The anatomy of a DQG certificate for SiCl₂⁺ with Cl1–Si–Cl2 at 90°, (13e, 10o)

The model geometry is C2v, with these bond lengths in Å: each Si–Cl 1.98. Angle: Cl1–Si–Cl2 122°. From there the angle Cl1–Si–Cl2 is set to 90°. H is the Coulomb Hamiltonian of 13 electrons in the 10 natural orbitals of a ²A₁ CASSCF/cc-pVDZ solution, with 17 inner orbitals (8 a₁, 1 a₂, 2 b₁, 6 b₂) kept full. This finite model is defined by its integrals in double precision, and its lower bounds say nothing about the continuum.

Orbitals (C2v labels; main atomic weights):
1 (b₂): nonbonding; Cl 3p 95%
2 (a₁): in-plane π(Si–Cl); Cl 3p 86%, Si 3p 10%
3 (a₂): nonbonding π; Cl 3p 99%
4 (b₁): π(Si–Cl); Cl 3p 81%, Si 3p 17%
5 (a₁): σ(Si–Cl); Cl 3p 57%, Si 3s 37%
6 (b₂): σ(Si–Cl); Cl 3p 76%, Si 3p 20%
7 (a₁): mixed; Si 3p 39%, Si 3s 38%
8 (b₁): π*(Si–Cl); Si 3p 68%, Cl 3p 18%, non-valence 14%
9 (a₁): σ*(Si–Cl); Si 3p 36%, Cl 3p 27%, non-valence 14%
10 (b₂): σ*(Si–Cl); Si 3p 52%, Cl 3p 22%, non-valence 21%

The determinant Φ with occupations |2222221000⟩ and unpaired spins up lies at −1207.6371 hartree. E is H's lowest doublet eigenvalue, in millihartree (mEh) from there, and −E will be called the correlation energy. Which spin and symmetry blocks of the D, Q and G conditions carry the lower bound, and which squares hold its slack?

Energy bounds are rounded outwards (lower ones down, upper ones up). The gaps and percentages that follow come from the printed numbers, except the channels' shares in Φ and Ψ, which are rounded to add up to 100%.

⟨H⟩ is linear in the one- and two-electron density matrices (the moments), so its minimum under conditions that every state obeys is a lower bound, here certified in interval arithmetic. The minimizing moments are called the optimum. With annihilators a, occupations n = a†a and their total N, ⟨B†B⟩ ≥ 0 for any linear combination B of monomials aa (D), a†a† (Q) or a†a (G). The moments are averaged over the doublet (Φ's and Ψ's below, too), and obey the sum rules ⟨S²⟩ = 3/4 and ⟨X(N − 13)⟩ = 0 for X = 1 or a†a. So the 13 electrons form 24 singlet and 54 triplet pairs, and the 7 holes 15/2 and 27/2. The singlet operators are P(p,q) = (a_p↑a_q↓ + a_q↑a_p↓)/√2, P(p,p) = a_p↑a_p↓ and C(p,q) = (a†_p↑a_q↑ + a†_p↓a_q↓)/√2, and the triplets are represented by R(p,q) = a_p↑a_q↑ and M(p,q) = a†_p↑a_q↓. Each condition thus splits into a singlet and a triplet channel, which are matrices with a row for each operator.

Full CI (3,498 ²A₁ functions) gives a state Ψ with the leading weights |2222221000⟩ 0.952, |2221211101⟩ 0.0039, |2212211110⟩ 0.0036, |2222111011⟩ 0.0032, |2212212100⟩ 0.0027, |2222121010⟩ 0.0024 and occupations 1.996, 1.996, 1.984, 1.984, 1.977, 1.971, 1.009, 0.034, 0.027, 0.023. Ψ proves E ≤ −57.17 and is numerically exact, so a lower bound's gap to that is its own slack. DQG gives E ≥ −73.46 in 0.4 s, a gap of 16.29 mEh, or 28% of the correlation energy.

The multipliers found write H − L = Σ w B†B, with L the bound and w ≥ 0 in mEh, up to the sum rules and the spin average. So in Φ the squares add up to −L = 73.46 mEh. These are the largest, with the leading terms of each normalized B (all such details are uncertified).
block | terms of B that annihilate Φ | its other terms | w | ⟨B†B⟩ in Φ | product
G singlet A₁ | 0.55 C(6,10) − 0.44 C(5,9) − 0.38 C(4,8) + … | 0.24 C(7,7) − 0.10 C(8,4) + 0.10 C(10,6) + 0.10 C(7,5) − 0.07 C(9,5) + … | 812 | 0.034 | 27.6
G singlet B₂ | 0.36 C(10,9) − 0.35 C(5,6) − 0.34 C(6,9) + … | 0.07 C(8,3) − 0.05 C(9,6) + 0.05 C(7,6) − 0.04 C(10,7) − 0.03 C(9,1) + … | 1154 | 0.012 | 13.8
D singlet A₁ | 0.60 P(10,10) + 0.58 P(8,8) + 0.42 P(9,9) + … | 0.10 P(5,5) + 0.09 P(5,7) + 0.05 P(6,6) + 0.04 P(4,4) + 0.04 P(3,3) + … | 215 | 0.020 | 4.30
G singlet B₂ | 0.63 C(5,10) − 0.53 C(6,9) − 0.28 C(10,9) + … | 0.06 C(10,5) + 0.06 C(8,3) − 0.04 C(9,6) + 0.04 C(7,6) − 0.03 C(9,1) + … | 275 | 0.012 | 3.30
That is 67% of the sum.

In Ψ they add up to the gap, and the bound would be exact if every B annihilated Ψ. These are the largest there.
block | terms of B that annihilate Φ | its other terms | w | ⟨B†B⟩ in Ψ | product
G singlet B₂ | 0.36 C(10,9) − 0.35 C(5,6) − 0.34 C(6,9) + … | 0.07 C(8,3) − 0.05 C(9,6) + 0.05 C(7,6) − 0.04 C(10,7) − 0.03 C(9,1) + … | 1154 | 0.0014 | 1.62
D singlet A₁ | 0.60 P(10,10) + 0.58 P(8,8) + 0.42 P(9,9) + … | 0.10 P(5,5) + 0.09 P(5,7) + 0.05 P(6,6) + 0.04 P(4,4) + 0.04 P(3,3) + … | 215 | 0.0048 | 1.03
G singlet A₁ | 0.55 C(6,10) − 0.44 C(5,9) − 0.38 C(4,8) + … | 0.24 C(7,7) − 0.10 C(8,4) + 0.10 C(10,6) + 0.10 C(7,5) − 0.07 C(9,5) + … | 812 | 0.0010 | 0.812
G triplet A₁ | 0.65 M(8,8) − 0.35 M(5,5) + 0.31 M(3,3) + … | −0.03 M(7,7) + 0.03 M(10,6) − 0.02 M(9,5) + 0.02 M(9,7) − 0.01 M(8,4) | 202 | 0.0036 | 0.727
That is 26% of the sum.

Each channel's share of those two sums, over all its squares before rounding, and the bound without it:
channel | rows | in Φ | in Ψ | E ≥ without it | factor on the gap
D singlet | 55 | 7% | 8% | −78.4 | ×1.30
D triplet | 45 | < 1% | < 1% | −73.46 | ×1.00
Q singlet | 55 | 16% | 17% | −97.7 | ×2.49
Q triplet | 45 | 2% | 3% | −76.58 | ×1.19
G singlet | 100 | 66% | 42% | −311 | ×15.6
G triplet | 100 | 9% | 30% | −80.1 | ×1.41

Without the G singlet, the optimum violates G, for example on orbitals 1 [nonbonding], 2 [in-plane π(Si–Cl)] and 9, 10 [σ*(Si–Cl)]. Take B₁ = a†₂↑a₁↑ and B₂ = a†₁₀↑a₉↑.
rounded mean of | Ψ | optimum
B₁†B₁ = n₁↑(1−n₂↑) = n₁↑ − n₁↑n₂↑ | 0.002 | 0.045
B₂†B₂ = n₉↑(1−n₁₀↑) = n₉↑ − n₉↑n₁₀↑ | 0.013 | −0.008
B₁†B₂ = a†₁↑a₂↑a†₁₀↑a₉↑ = a†₁↑a†₁₀↑a₉↑a₂↑ | 0.000 | −0.056
The last column's −0.008 for B₂ is already impossible, and the cross term makes it worse. For B = B₁ + B₂, ⟨B†B⟩ = 0.045 − 0.008 − 2×0.056 = −0.075, against 0.015 in Ψ.

Without the Q singlet, the optimum violates Q, for example on orbital 7 [mixed]. For B = a†₇↑a†₇↓, B†B = (1−n₇↑)(1−n₇↓) = 1 − n₇↑ − n₇↓ + n₇↑n₇↓ has the mean 0.003 in Ψ, but −0.092 in that optimum.

Without the G triplet, the optimum violates G, for example on orbital 8 [π*(Si–Cl)]. For B = a†₈↑a₈↓, B†B = (1−n₈↑)n₈↓ = n₈↓ − n₈↑n₈↓ has the mean 0.010 in Ψ, but −0.013 in that optimum.

Without the D singlet, the optimum violates D, for example on orbitals 7 [mixed] and 10 [σ*(Si–Cl)]. Take B₁ = a₇↓a₇↑ and B₂ = a₁₀↓a₁₀↑.
rounded mean of | Ψ | optimum
B₁†B₁ = n₇↑n₇↓ | 0.012 | 0.046
B₂†B₂ = n₁₀↑n₁₀↓ | 0.003 | 0.012
B₁†B₂ = a†₇↑a†₇↓a₁₀↓a₁₀↑ | 0.000 | −0.051
In the last column the cross term's size exceeds the Cauchy–Schwarz limit √(0.046×0.012) = 0.023. For B = B₁ + B₂, ⟨B†B⟩ = 0.046 + 0.012 − 2×0.051 = −0.044, against 0.015 in Ψ.

Without the Q triplet, the optimum violates Q, for example on orbitals 1 [nonbonding] and 3 [nonbonding π]. For B = a†₁↑a†₃↑, B†B = (1−n₁↑)(1−n₃↑) = 1 − n₁↑ − n₃↑ + n₁↑n₃↑ has the rounded mean 0.000 in Ψ, but −0.004 in that optimum.

Dropping a single symmetry block of G gives these lower bounds, and factors on the gap.
symmetry | rows | singlet | triplet
A₁ | 30 | −242.3 (×11.4) | −77.8 (×1.27)
A₂ | 20 | −74.89 (×1.09) | −73.97 (×1.03)
B₁ | 22 | −77.3 (×1.24) | −74.55 (×1.07)
B₂ | 28 | −202.3 (×8.91) | −75.76 (×1.14)